Certified bond orders and spin correlations of a 10-site piece of the square lattice in the extended Hubbard model

The sites, with one orbital each, lie on a square grid:

 1   2   3   4
 5       6   7
 8   9  10

The 11 nearest-neighbour bonds are 1–2–3–4, 6–7, 8–9–10, 1–5, 3–6, 4–7, 5–8 and 6–10. The Hamiltonian is H = −t Σ hᵢⱼ + U Σ nᵢ↑nᵢ↓ + V Σ (nᵢ − 1)(nⱼ − 1), where hᵢⱼ = Σσ (c†ᵢσ cⱼσ + h.c.) hops along a bond. Here t = 1, U = 8 and V = 2 on the bonds, so energies are in units of t.

Consider the lowest state of this finite lattice model with 10 electrons and total spin S = Sᶻ = 0, or the equal mixture if there are several. We bound its expectation values of 12 local operators X, such as h₄₇, n₄↑n₄↓ and S₄·S₇. A bond's order is ⟨hᵢⱼ⟩/2.

Bounds are rounded outwards (lower ones down, upper ones up, after a tiny safety margin that can shift even round values). Ratios and percentages come from the printed numbers.

The one-electron levels are ±2.335, ±1.715, ±1.450, ±0.661 and ±0.261, so 10 free electrons close a shell below a gap of 0.522. Site by site, the frontier orbitals are (0.35, −0.19, −0.40, −0.32, 0.28, 0.40, 0.32, −0.28, −0.35, 0.19) at −0.261 and (0.35, 0.19, −0.40, 0.32, −0.28, −0.40, 0.32, −0.28, 0.35, 0.19) at 0.261. A Lanczos vector of spin 0 over 63,504 determinants shows that the lowest singlet has ⟨H⟩ ≤ −4.3831, against −3.4651 for the best determinant found, a correlation energy of 0.9180. So that singlet's ⟨X⟩ lies between the least and greatest values over all moments that obey its ceiling on ⟨H⟩, make ⟨A†B⟩ a positive semidefinite matrix, and have ⟨A†Z⟩ = 0 for Z = Σnᵢ − 10 and the total Sᶻ and S⁺. They are also invariant under spin rotations, particle–hole conjugation and the symmetry (1↔9, 2↔10, 3↔6, 4↔7, 5↔8). A and B run over 1, cᵢσ, nᵢ, nᵢ↑nᵢ↓, cᵢ↑cᵢ↓ and the spins Sᵢ and the families below, together with adjoints, spin-rotated images and i ↔ j.

level | added | moments | ⟨H⟩ ≥ | room under the ceiling | room/correlation energy | seconds for all X
1 | nᵢ↓cᵢ↑ on the 10 sites | 155 | −7.4504 | 3.0673 | 334% | 1.2
2 | c†c and cc on all 45 pairs (the D, Q and G conditions); Sᶻᵢcⱼ↑ + S⁻ᵢcⱼ↓ on the 11 bonds | 958 | −4.8398 | 0.4567 | 50% | 37
3 | nᵢcⱼ↑ on the 11 bonds; c†ⱼ↓cᵢ↑cᵢ↓ on the 11 bonds; Sᶻᵢcₖ↑ + S⁻ᵢcₖ↓ on the 12 pairs i, k two bonds apart | 1781 | −4.6700 | 0.2869 | 31% | 100
4 | stationarity conditions, ⟨[H, A†B]⟩ = 0, true of any eigenstate, for A and B of the form cᵢ↑ or nᵢ↓cᵢ↑ | 1805 | −4.6695 | 0.2864 | 31% | 95

Each end of each interval on ⟨X⟩ has its own verified certificate.

X | free electrons | level 1 | level 2 | level 3 | level 4 | symmetry-averaged trial state
h₁₂ | 1.101 | [−0.75, 1.98] | [0.20, 1.39] | [0.290, 1.297] | [0.361, 1.110] | 0.776
h₁₅ | 1.427 | [−0.75, 2.00] | [0.17, 1.42] | [0.254, 1.301] | [0.320, 1.116] | 0.747
h₂₃ | 1.434 | [−0.74, 1.99] | [0.21, 1.38] | [0.284, 1.281] | [0.343, 1.113] | 0.729
h₃₄ | 1.189 | [−0.77, 2.00] | [0.03, 1.32] | [0.125, 1.189] | [0.159, 1.023] | 0.595
h₃₆ | 0.304 | [−1.56, 2.01] | [−0.29, 1.38] | [−0.113, 1.231] | [0.004, 1.052] | 0.538
h₄₇ | 1.121 | [−1.61, 2.01] | [−0.11, 1.62] | [0.056, 1.476] | [0.156, 1.150] | 0.799
h₄₇ − h₃₆ | 0.817 | [−3.10, 3.25] | [−0.95, 1.40] | [−0.710, 1.174] | [−0.480, 0.946] | 0.261
n₃↑n₃↓ | 0.250 | [0.00, 0.45] | [0.021, 0.148] | [0.027, 0.132] | [0.047, 0.113] | 0.064
n₄↑n₄↓ | 0.250 | [−0.01, 0.43] | [0.008, 0.138] | [0.013, 0.117] | [0.030, 0.093] | 0.050
S₃·S₆ | −0.009 | [−0.75, 0.75] | [−0.65, 0.22] | [−0.605, 0.164] | [−0.593, 0.162] | −0.273
S₃·S₇ | 0.000 | [−0.75, 0.75] | [−0.36, 0.23] | [−0.178, 0.221] | [−0.175, 0.209] | 0.172
S₄·S₇ | −0.118 | [−0.76, 0.76] | [−0.73, 0.22] | [−0.706, 0.106] | [−0.679, 0.104] | −0.479

Level 2 proves that the interaction lowers ⟨n₄↑n₄↓⟩ and that the interaction lowers ⟨n₃↑n₃↓⟩. No level proves that ⟨h₄₇⟩ > ⟨h₃₆⟩, that the interaction lowers ⟨S₄·S₇⟩ or that the spins on sites 3 and 7 are ferromagnetically correlated, as in the trial state. Subtracting level 4's intervals of h₄₇ and h₃₆ would give [−0.896, 1.146], 1.43 times as wide as bounding the difference itself. Stationarity narrows the intervals by 2% for S₃·S₆ up to 39% for n₄↑n₄↓.

A worse trial state raises the ceiling. At level 3 the interval for h₃₆ then grows like this:

ceiling raised by | room | interval | width/√room
0 | 0.2869 | [−0.113, 1.231] | 2.5
0.3 | 0.5869 | [−0.368, 1.499] | 2.4
0.9 | 1.1869 | [−0.727, 1.798] | 2.3
4 | 4.2869 | [−1.768, 2.001] | 1.8

From the first row to the third, the width goes as the room to the power 0.44, near the ½ expected if the least energy at fixed ⟨X⟩ is quadratic in ⟨X⟩.